Positive kernels for the spin-½ chain with Ising couplings (1/2)^(r − 1) and a transverse field

Each site n ∈ ℤ has a spin Sₙ of length ½ (ħ = 1), and

H = Σₙ Σᵣ J(r) SˣₙSˣₙ₊ᵣ + Σₙ [−Sᶻₙ],

with J(r) = (1/2)^(r − 1) for every r ≥ 1. Bound the ground-state energy per site, e, with no cut-off on the range.

Bounds are rounded outwards (lower ones down, upper ones up), and each term of a lower bound, such as the self-energy, is rounded down. Gaps and percentages come from the printed numbers.

For a block of ℓ adjacent spins with total spin T, let Q(ℓ) = (Tˣ)² ≥ 0. Summed over positions, it holds each pair at distance r < ℓ with weight 2(ℓ − r), and each (Sˣₙ)² with weight ℓ. Since J = 1, 1/2, 1/4, 1/8, 1/16, 1/32, … is convex, the numbers a(ℓ) = [J(ℓ − 1) − 2J(ℓ) + J(ℓ + 1)]/2 are positive: a(4) = 1/32, a(5) = 1/64, a(6) = 1/128, a(7) = 1/256, …. Per site, the sum of a(ℓ)Q(ℓ) over ℓ ≥ 4 is ½G(0) (Sˣₙ)² + Σᵣ G(r) SˣₙSˣₙ₊ᵣ, where G equals J for r ≥ 3 and continues inwards along a straight line, G(2) = 3/8, G(1) = 1/2 and G(0) = 5/8. G is called a positive kernel because this operator is nonnegative. Odd blocks have half-integer spin and Q ≥ 1/4, so it is even at least (1/4)[a(5) + a(7) + …] ≥ 0.0052.

Taking that operator out of H leaves J − G = 1/2 at r = 1 and 1/8 at r = 2, the short-range terms, and the self-energy −(5/16) (Sˣₙ)² = −5/64. Apart from that constant, this is the sum of the translates of

K = (1/4) (Sˣ₁Sˣ₂ + Sˣ₂Sˣ₃) + (1/8) Sˣ₁Sˣ₃ − (1/3) (Sᶻ₁ + Sᶻ₂ + Sᶻ₃),

and so at least K's lowest level per site. The sectors of K begin at −0.51162 for even parity of the number of steps down from all spins up and −0.242 for odd. So e ≥ −0.5117 − 0.0782 + 0.0052 = −0.5847.

A matrix-product state of bond dimension 24, with blocks of over 49 spins bounded piecewise by Cauchy–Schwarz, gives e ≤ −0.5291. It has ⟨Q(4)⟩ = 0.69, ⟨Q(5)⟩ = 0.82, ⟨Q(6)⟩ = 0.96, ⟨Q(7)⟩ = 1.10 and ⟨Q(12)⟩ = 1.77. Its Σ a(ℓ)[⟨Q(ℓ)⟩ − min Q(ℓ)] over 4 ≤ ℓ ≤ 49 is 0.046, which is 83% of the gap from −0.5291 down to −0.5847.

Using only blocks with ℓ ≥ 6 gives G(0), …, G(4) ≈ 0.2188, 0.1875, 0.15625, 0.1250, 0.0938, so J − G ≈ 0.8125, 0.3438, 0.1250, 0.0312. Sharing each remaining term unevenly among its copies on five spins gives

K = 0.1 Sˣ₁Sˣ₂ + 0.30625 Sˣ₂Sˣ₃ + 0.30625 Sˣ₃Sˣ₄ + 0.1 Sˣ₄Sˣ₅ + 0.12 Sˣ₁Sˣ₃ + 0.1038 Sˣ₂Sˣ₄ + 0.12 Sˣ₃Sˣ₅ + 0.0625 Sˣ₁Sˣ₄ + 0.0625 Sˣ₂Sˣ₅ + 0.0312 Sˣ₁Sˣ₅ − 0.02 Sᶻ₁ − 0.2 Sᶻ₂ − 0.56 Sᶻ₃ − 0.2 Sᶻ₄ − 0.02 Sᶻ₅.

The sectors of K begin at −0.5212 for even parity and −0.504 for odd. So e ≥ −0.5212 − 0.0274 (self-energy) + 0.0013 (odd blocks) − 0.0001 (rounding of the couplings) = −0.5474.

Below, couplings that fit in a cluster are bounded by minimizing over density matrices with equal left and right marginals. The longer ones are each set to their least value, −0.25 J(r), or absorbed in a kernel that equals J at those distances. It is the straight line, or an optimized one that may hold any squares of weighted sums of 25 adjacent spins and reweight the odd blocks. A gap is the distance to −0.5291 as a fraction of |e| ≈ 0.5291.

spins | ΣJ beyond the cluster | bond by bond | gap | straight line | gap | optimized | gap | its time
3 | 0.50 | −0.674 | 27% | −0.584 | 10% | −0.572 | 8.1% | 0.1 s
4 | 0.25 | −0.604 | 14% | −0.559 | 5.7% | −0.554 | 4.7% | 0.1 s
5 | 0.13 | −0.568 | 7.4% | −0.5472 | 3.4% | −0.544 | 2.8% | 0.1 s
6 | 0.063 | −0.549 | 3.8% | −0.5387 | 1.8% | −0.5367 | 1.4% | 0.2 s
7 | 0.031 | −0.5389 | 1.9% | −0.5348 | 1.1% | −0.5331 | 0.76% | 0.7 s

Altogether −0.5331 ≤ e ≤ −0.5291. The lower bound comes from the table's optimized entry for seven spins, by a separate certificate that is not printed. On seven spins the optimized kernel leaves a gap of 0.0040, 2.5 times smaller than the 0.0098 from bounding far bonds one by one. The kernels there, and the uncertified means of SˣₙSˣₙ₊ᵣ, are:

r | J | straight-line G | optimized G | mean with the optimized G | in the trial state
0 | – | 0.070 | 0.036 | – | –
1 | 1.0 | 0.063 | 0.026 | −0.044 | −0.046
2 | 0.50 | 0.055 | 0.016 | −0.009 | −0.008
3 | 0.25 | 0.047 | 0.011 | −0.003 | −0.002
4 | 0.13 | 0.039 | 0.010 | −0.003 | −0.001
5 | 0.063 | 0.031 | 0.012 | −0.009 | −0.0002
6 | 0.031 | 0.023 | 0.016 | −0.044 | −0.0001